BH⁵⁺ at a bond length of 1, lowest π state: bounding the electron's mean position along the axis from both sides by a moment bootstrap

An electron moves around two fixed nuclei on the z axis: A, of charge 5, at z = −0.5, and B, of charge 1, at z = 0.5. The boron nucleus is A, not B. The electron's distances are a from A and b from B. E is the lowest level with angular momentum 1 about the z axis. In atomic units, without the constant Coulomb energy between A and B,
  H = −∇²/2 + V, with V = −5/a − 1/b.
Take it as known from a trial state that E ≤ −3.94579. The trial state's other means are not bounds, however. The task is to bound the electron's mean position along the axis in the exact state, without a basis set.

The configurations are |a − b| ≤ 1 ≤ a + b. Let c = (a² + b² − 1)/(2ab), the cosine of the angle between the directions to A and B. The lowest state is unique and has no nodes beyond those that its symmetry forces, so it is χ times a function of a and b, where χ = x + iy. As ∇²χ = 0, ∇²(χf) = χΔf, where Δf = ∇²f + 2∇χ·∇f/χ. Then
  |∇a|² = 1, |∇b|² = 1, ∇a·∇b = c, Δa = 4/a, Δb = 4/b.
The quantity to bound is the mean of O = a²/2 − b²/2. In the trial state, which comes from a large variational calculation, this mean is about −0.419 (computed).

Let ψ be the lowest state, ⟨X⟩ the mean of X with weight |ψ|², and g = ∇ ln(ψ/χ). For any function f, ⟨f(H − E)⟩ = 0, which after integrating by parts reads
  ⟨f|g|²/2 + f(V − E) − Δf/4⟩ = 0.
For any vector field Y, integrating by parts gives
  ⟨Y·g + div Y/2⟩ = 0,
where div includes the weight |χ|², so that div(h∇v) = ∇h·∇v + hΔv. Here Y and ∇f must stay bounded near the charges, have no jumps, and grow at most like a power, so that no boundary term is left. The bootstrap keeps a few of these identities, forgets that they come from a wave function, and allows any probability distribution of the configuration and of g that satisfies them. The bound is the most extreme mean of any allowed distribution. An identity that this distribution already satisfies can't improve it alone. One that it violates may not either, if other distributions tie with it. To prove a bound, add the identities with multipliers, so that f and Y become sums. Completing the square in g gives
  ⟨f(V − E) − Δf/4 + div Y/2 − |Y|²/(2f)⟩ ≤ 0, provided that f ≥ 0.
As f ≥ 0, this stays true with E raised to −3.94579. Call the function in these brackets U. Then if O + U ≥ C everywhere, ⟨O⟩ ≥ C, and if O − U ≤ C everywhere, ⟨O⟩ ≤ C. “Proved” means that this was verified rigorously for all configurations by Bernstein subdivision. Proved bounds are rounded outwards. Limits are for ε → 0⁺, and a vanishing probability can still add to a mean that is large there. The distributions are rounded, so they meet even the kept identities only to within about 3% of their terms.

Each round scans a list of 27 simple identities for single additions, taking each f with its matching Y. It also looks for groups, by adding all the identities up to some degree and, if they gain, dropping the least useful in turn. It sets aside additions that gain too little, are numerically doubtful, or would bring more than 6 new identities or 14 in all. Of the rest it keeps the one with the largest estimate of ln(old gap/new gap)/(n + 1), even if another has a better bound. Here n is the number of identities added, and the gap is to the trial state's mean of O. Any other additions shown are picked afterwards, and only if their bounds are worse and don't nearly tie. The tests on the distributions also come afterwards, and play no part in the choice.

First the lower bound. Start with (1), (2) and (3):
  (1) f = 1: ⟨|g|²⟩/2 − 5⟨1/a⟩ − ⟨1/b⟩ − E = 0.
  (2) Y = ∇a: ⟨∇a·g⟩ + 2⟨1/a⟩ = 0.
  (3) Y = ∇b: ⟨∇b·g⟩ + 2⟨1/b⟩ = 0.
No bound is found with these alone, so the search first adds (4) and (5):
  (4) f = b: ⟨b|g|²⟩/2 − ⟨1/b⟩ − 1 − 5⟨b/a⟩ − E⟨b⟩ = 0.
  (5) Y = b∇a: ⟨b∇a·g⟩ + 2⟨b/a⟩ + ⟨c⟩/2 = 0.
With f = 0.37 + 2.63b and Y = (0.5 + 7b)∇a + 1.77∇b, ⟨O⟩ ≥ −0.83 is proved.
The allowed distribution with the smallest ⟨O⟩ is about this one (computed), which no wave function has:
  probability 0.66 at a = 0.83, b = 1.83 (on the axis, on the side of A), with g = −2.57∇a − 0.34∇b
  probability 0.34 at a = 0.84, b = 0.45 (on the side of B), with g = −2.35∇a − 1.14∇b
  probability 0.13ε at a = ε, b = 1 + ε (at A), with g = −2.5∇a − 0.59∇b

Round 1. Some of the candidate identities, tested on this distribution with E = −3.94579:
  (6) f = ab²: ⟨ab²|g|²⟩/2 − 5⟨a⟩/2 − ⟨b²/a⟩ − ⟨ab⟩ − 5⟨b²⟩ − ⟨bc⟩ − E⟨ab²⟩ = 0.
    Here the left side is 7.9 − 2.1 − 2.9 − 1.1 − 11.4 − 1.2 + 7.5 ≈ −3.3.
  (7) Y = ab²∇a: ⟨ab²∇a·g⟩ + 5⟨b²⟩/2 + ⟨abc⟩ = 0.
    Here the left side is −5.47 + 5.70 + 0.99 ≈ 1.22.
  (8) f = ab: ⟨ab|g|²⟩/2 − ⟨a/b⟩ − ⟨b/a⟩ − ⟨a⟩ − 5⟨b⟩ − ⟨c⟩/2 − E⟨ab⟩ = 0.
    Here the left side is 4.64 − 0.93 − 1.77 − 0.83 − 6.80 − 0.31 + 4.46 ≈ −1.54.
  (9) Y = ab∇a: ⟨ab∇a·g⟩ + 5⟨b⟩/2 + ⟨ac⟩/2 = 0.
    Here the left side is −3.20 + 3.40 + 0.26 ≈ 0.46.
  (10) Y = ab∇b: ⟨ab∇b·g⟩ + 5⟨a⟩/2 + ⟨bc⟩/2 = 0.
    Here the left side is −3.03 + 2.08 + 0.59 ≈ −0.36.
  (11) Y = a∇a: ⟨a∇a·g⟩ + 5/2 = 0.
    Here the left side is −2.23 + 2.50 ≈ 0.27.
  (12) Y = ab²∇b: ⟨ab²∇b·g⟩ + 3⟨ab⟩ + ⟨b²c⟩/2 = 0.
    Here the left side is −5.39 + 3.39 + 1.10 ≈ −0.90.
  (13) Y = b∇b: ⟨b∇b·g⟩ + 5/2 = 0.
    Here the left side is −3.65 + 2.50 ≈ −1.15.
Adding identities to those kept so far would give (computed):
  (8), (9) and (10): ⟨O⟩ ≥ −0.60
  (11): ⟨O⟩ ≥ −0.80
  (6), (7) and (12): ⟨O⟩ ≥ −0.54
  (13): ⟨O⟩ ≥ −0.64
Keep (6), (7) and (12). Leaving one of them out would give, for example (computed):
  (6) and (7) alone: ⟨O⟩ ≥ −0.79
  (6) and (12) alone: no gain (meaning under about 1% of what is left to gain)
With f = 0.109 + 0.786b + 0.002ab² and Y = (0.24 + 2b + 0.17ab²)∇a + (0.46 − 0.17ab²)∇b, ⟨O⟩ ≥ −0.549 is proved.
The allowed distribution with the smallest ⟨O⟩ is about this one (computed), which no wave function has:
  probability 0.8078 at a = 0.76, b = 1.21 (on the side of A), with g = −2.68∇a − 0.25∇b
  probability 0.17 at a = 1.37, b = 2.04 (on the side of A), with g = −3.07∇a + 0.3∇b
  probability 0.022 at a = 0.92, b = 0.12 (on the side of B), with g = −2.37∇a − 2.25∇b
  probability 0.0002 at a = 10, b = 10 (in the midplane), with g = −19.1∇a + 17∇b
  probability 0.18ε at a = ε, b = 1 + ε (at A), with g = −2.5∇a − 0.51∇b

Round 2. Some of the candidate identities, tested on this distribution with E = −3.94579:
  (13) as above.
    Here the left side is −2.59 + 2.50 ≈ −0.09.
  (14) f = a: ⟨a|g|²⟩/2 − ⟨1/a⟩ − 5 − ⟨a/b⟩ − E⟨a⟩ = 0.
    Here the left side is 3.42 − 1.39 − 5.00 − 0.79 + 3.43 ≈ −0.33.
  (11) as above.
    Here the left side is −2.41 + 2.50 ≈ 0.09.
  (15) Y = a∇b: ⟨a∇b·g⟩ + 2⟨a/b⟩ + ⟨c⟩/2 = 0.
    Here the left side is −1.68 + 1.58 + 0.30 ≈ 0.20.
  (9) as above.
    Here the left side is −3.47 + 3.32 + 0.27 ≈ 0.12.
  (16) Y = a²∇b: ⟨a²∇b·g⟩ + 2⟨a²/b⟩ + ⟨ac⟩ = 0.
    Here the left side is −1.67 + 1.40 + 0.55 ≈ 0.28.
Adding identities to those kept so far would give (computed):
  (11), (13), (14) and (15): ⟨O⟩ ≥ −0.456
  (11): no gain
  (13): no gain
  (9): ⟨O⟩ ≥ −0.543
  (16): ⟨O⟩ ≥ −0.525
Keep (11), (13), (14) and (15). Leaving one of them out would give, for example (computed):
  (13), (14) and (15) alone: ⟨O⟩ ≥ −0.494
  (11), (13) and (14) alone: ⟨O⟩ ≥ −0.493
With f = 2.6813 − 0.99a + 0.823b + 0.118ab² and Y = (6.24 − 2.3a + 2.1b + 0.35ab²)∇a + (0.844 + 0.42a − 0.28b − 0.02ab²)∇b, ⟨O⟩ ≥ −0.457 is proved.
The allowed distribution with the smallest ⟨O⟩ is about this one (computed), which no wave function has:
  probability 0.54 at a = 0.68, b = 1.03 (on the side of A), with g = −2.41∇a − 0.28∇b
  probability 0.37 at a = 1.3, b = 1.85 (on the side of A), with g = −2.53∇a − 0.23∇b
  probability 0.041 at a = 1.72, b = 0.72 (on the axis, on the side of B), with g = −2.45∇a − 0.804∇b
  probability 0.038 at a = 0.2, b = 1.2 (on the axis, on the side of A), with g = −2.4∇a − 0.17∇b
  probability 0.011 at a = 0.8, b = 0.2 (between A and B, on the side of B), with g = −2.35∇a − 0.55∇b
  probability 0.053ε³ at a = 1/ε + 1, b = 1/ε (far away, on the axis, on the side of B), with g = −2.97∇a + 0.17∇b

Round 3. Some of the candidate identities, tested on this distribution with E = −3.94579:
  (17) f = b²: ⟨b²|g|²⟩/2 − 5/2 − 5⟨b²/a⟩ − ⟨b⟩ − E⟨b²⟩ = 0.
    Here the left side is 6.8 − 2.5 − 10.5 − 1.3 + 7.6 ≈ 0.1.
  (18) Y = b²∇a: ⟨b²∇a·g⟩ + 2⟨b²/a⟩ + ⟨bc⟩ = 0.
    Here the left side is −5.10 + 4.21 + 0.87 ≈ −0.02.
  (19) Y = b²∇b: ⟨b²∇b·g⟩ + 3⟨b⟩ = 0.
    Here the left side is −3.92 + 3.95 ≈ 0.03.
  (20) Y = a²∇a: ⟨a²∇a·g⟩ + 3⟨a⟩ = 0.
    Here the left side is −2.74 + 2.81 ≈ 0.07.
  (21) Y = a³∇b: ⟨a³∇b·g⟩ + 2⟨a³/b⟩ + 3⟨a²c⟩/2 = 0.
    Here the left side is −2.96 + 1.84 + 1.12 ≈ 0.00.
  (22) Y = a²b∇a: ⟨a²b∇a·g⟩ + 3⟨ab⟩ + ⟨a²c⟩/2 = 0.
    Here the left side is −4.24 + 3.99 + 0.37 ≈ 0.12.
Adding identities to those kept so far would give (computed):
  (17), (18) and (19): ⟨O⟩ ≥ −0.452
  (20): ⟨O⟩ ≥ −0.453
  (21): no gain
  (22): ⟨O⟩ ≥ −0.448
Keep (22). With f = 2.2295 − 0.88a + 1.0436b + 0.0503ab² and Y = (5.076 − 2a + 2.7b + 0.07a²b + 0.12ab²)∇a + (0.978 + 0.24a − 0.25b − 0.05ab²)∇b, ⟨O⟩ ≥ −0.45 is proved.
The allowed distribution with the smallest ⟨O⟩ is about this one (computed), which no wave function has:
  probability 0.527 at a = 0.66, b = 1.06 (on the side of A), with g = −2.41∇a − 0.3∇b
  probability 0.38 at a = 1.26, b = 1.81 (on the side of A), with g = −2.53∇a − 0.19∇b
  probability 0.031 at a = 0.88, b = 0.33 (on the side of B), with g = −2.35∇a − 0.61∇b
  probability 0.023 at a = 0.15, b = 1.15 (on the axis, on the side of A), with g = −2.39∇a − 0.22∇b
  probability 0.021 at a = 1.6, b = 0.6 (on the axis, on the side of B), with g = −2.49∇a − 0.801∇b
  probability 0.018 at a = 2.4, b = 1.4 (on the axis, on the side of B), with g = −2.86∇a − 0.53∇b
  probability 0.061ε³ at a = 1/ε + 1, b = 1/ε (far away, on the axis, on the side of B), with g = −3.78∇a + 0.99∇b

Round 4. Some of the candidate identities, tested on this distribution with E = −3.94579:
  (23) Y = a²b∇b: ⟨a²b∇b·g⟩ + 5⟨a²⟩/2 + ⟨abc⟩ = 0.
    Here the left side is −3.63 + 2.54 + 0.96 ≈ −0.13.
  (9) as above.
    Here the left side is −3.57 + 3.30 + 0.31 ≈ 0.04.
  (16) as above.
    Here the left side is −2.23 + 1.57 + 0.62 ≈ −0.04.
Adding identities to those kept so far would give (computed):
  (23): ⟨O⟩ ≥ −0.4406
  (9): ⟨O⟩ ≥ −0.4474
  (16): ⟨O⟩ ≥ −0.4476
Keep (23). With f = 2.2003 − 0.86a + 0.784b + 0.0812ab² and Y = (4.99 − 2a + 2.1b + 0.14a²b + 0.18ab²)∇a + (0.84 + 0.26a − 0.28b − 0.1a²b + 0.008ab²)∇b, ⟨O⟩ ≥ −0.442 is proved.

Now the upper bound. Start with (1), (2) and (3).
No bound is found with these alone, so the search first adds (14).
With f = 0.34 + 0.3a and Y = 1.2∇a + 0.5∇b, ⟨O⟩ ≤ 0.6 is proved.
The allowed distribution with the largest ⟨O⟩ is about this one (computed), which no wave function has:
  probability 0.71 at a = 1.67, b = 0.67 (on the axis, on the side of B), with g = −1.43∇a − 0.595∇b
  probability 0.29 at a = 0.34, b = 1.34 (on the axis, on the side of A), with g = −2.71∇a − 1.13∇b

Round 1. Some of the candidate identities, tested on this distribution with E = −3.94579:
  (24) f = a²: ⟨a²|g|²⟩/2 − 5/2 − ⟨a²/b⟩ − 5⟨a⟩ − E⟨a²⟩ = 0.
    Here the left side is 4.31 − 2.50 − 2.98 − 6.42 + 7.95 ≈ 0.36.
  (20) as above.
    Here the left side is −4.14 + 3.85 ≈ −0.29.
  (13) as above.
    Here the left side is −2.46 + 2.50 ≈ 0.04.
  (5) as above.
    Here the left side is −2.46 + 2.86 + 0.50 ≈ 0.90.
  (16) as above.
    Here the left side is −4.14 + 5.96 + 1.28 ≈ 3.10.
  (4) as above.
    Here the left side is 3.84 − 1.28 − 1.00 − 7.14 + 3.41 ≈ −2.17.
Adding identities to those kept so far would give (computed):
  (13): no gain
  (5): ⟨O⟩ ≤ 0.07
  (16), (20) and (24): ⟨O⟩ ≤ −0.23
  (4), (5) and (13): ⟨O⟩ ≤ −0.04
Keep (16), (20) and (24). Leaving one of them out would give, for example (computed):
  (20) and (24) alone: ⟨O⟩ ≤ 0.58
With f = 2.762 − 0.21a + 0.3a² and Y = (6.8 − 0.2a²)∇a + (0.54 + 0.9a²)∇b, ⟨O⟩ ≤ −0.229 is proved.
The allowed distribution with the largest ⟨O⟩ is about this one (computed), which no wave function has:
  probability 0.946 at a = 0.87, b = 1.21 (on the side of A), with g = −2.37∇a − 0.44∇b
  probability 0.036 at a = 3, b = 2 (on the axis, on the side of B), with g = −1.03∇a − 1.79∇b
  probability 0.018 at a = 0.8, b = 0.2 (between A and B, on the side of B), with g = −2.39∇a − 0.4∇b
  probability 0.2ε at a = ε, b = 1 + ε (at A), with g = −2.46∇a − 0.2∇b

Round 2. Some of the candidate identities, tested on this distribution with E = −3.94579:
  (4) as above.
    Here the left side is 4.31 − 0.89 − 1.00 − 7.72 + 4.81 ≈ −0.49.
  (5) as above.
    Here the left side is −3.22 + 3.09 + 0.28 ≈ 0.15.
Adding identities to those kept so far would give (computed):
  (4): ⟨O⟩ ≤ −0.325
  (5): ⟨O⟩ ≤ −0.320
Keep (4). With f = 1.457 + 0.063a − 0.27b + 0.153a² and Y = (3 + 0.005a²)∇a + (0.44 + 0.27a²)∇b, ⟨O⟩ ≤ −0.32 is proved.
The allowed distribution with the largest ⟨O⟩ is left out, because once rounded it would make an addition that gains look useless.

Round 3. Adding identities to those kept so far would give (computed):
  (11): ⟨O⟩ ≤ −0.327
  (15): ⟨O⟩ ≤ −0.326
  (8), (9), (13), (15), (17) and (18): ⟨O⟩ ≤ −0.394
  (5): no gain
Keep (8), (9), (13), (15), (17) and (18). Leaving one of them out would give, for example (computed):
  (9), (13), (15), (17) and (18) alone: ⟨O⟩ ≤ −0.379
  (8), (13), (15), (17) and (18) alone: ⟨O⟩ ≤ −0.372
With f = 2.0064 + 0.152a − 0.22b + 0.105a² + 0.4ab − 0.44b² and Y = (4.85 − 0.25a² + 1.3ab − 1.2b²)∇a + (0.305 + 0.7a − 0.5b + 0.22a²)∇b, ⟨O⟩ ≤ −0.392 is proved.

Together, −0.442 ≤ ⟨O⟩ ≤ −0.392.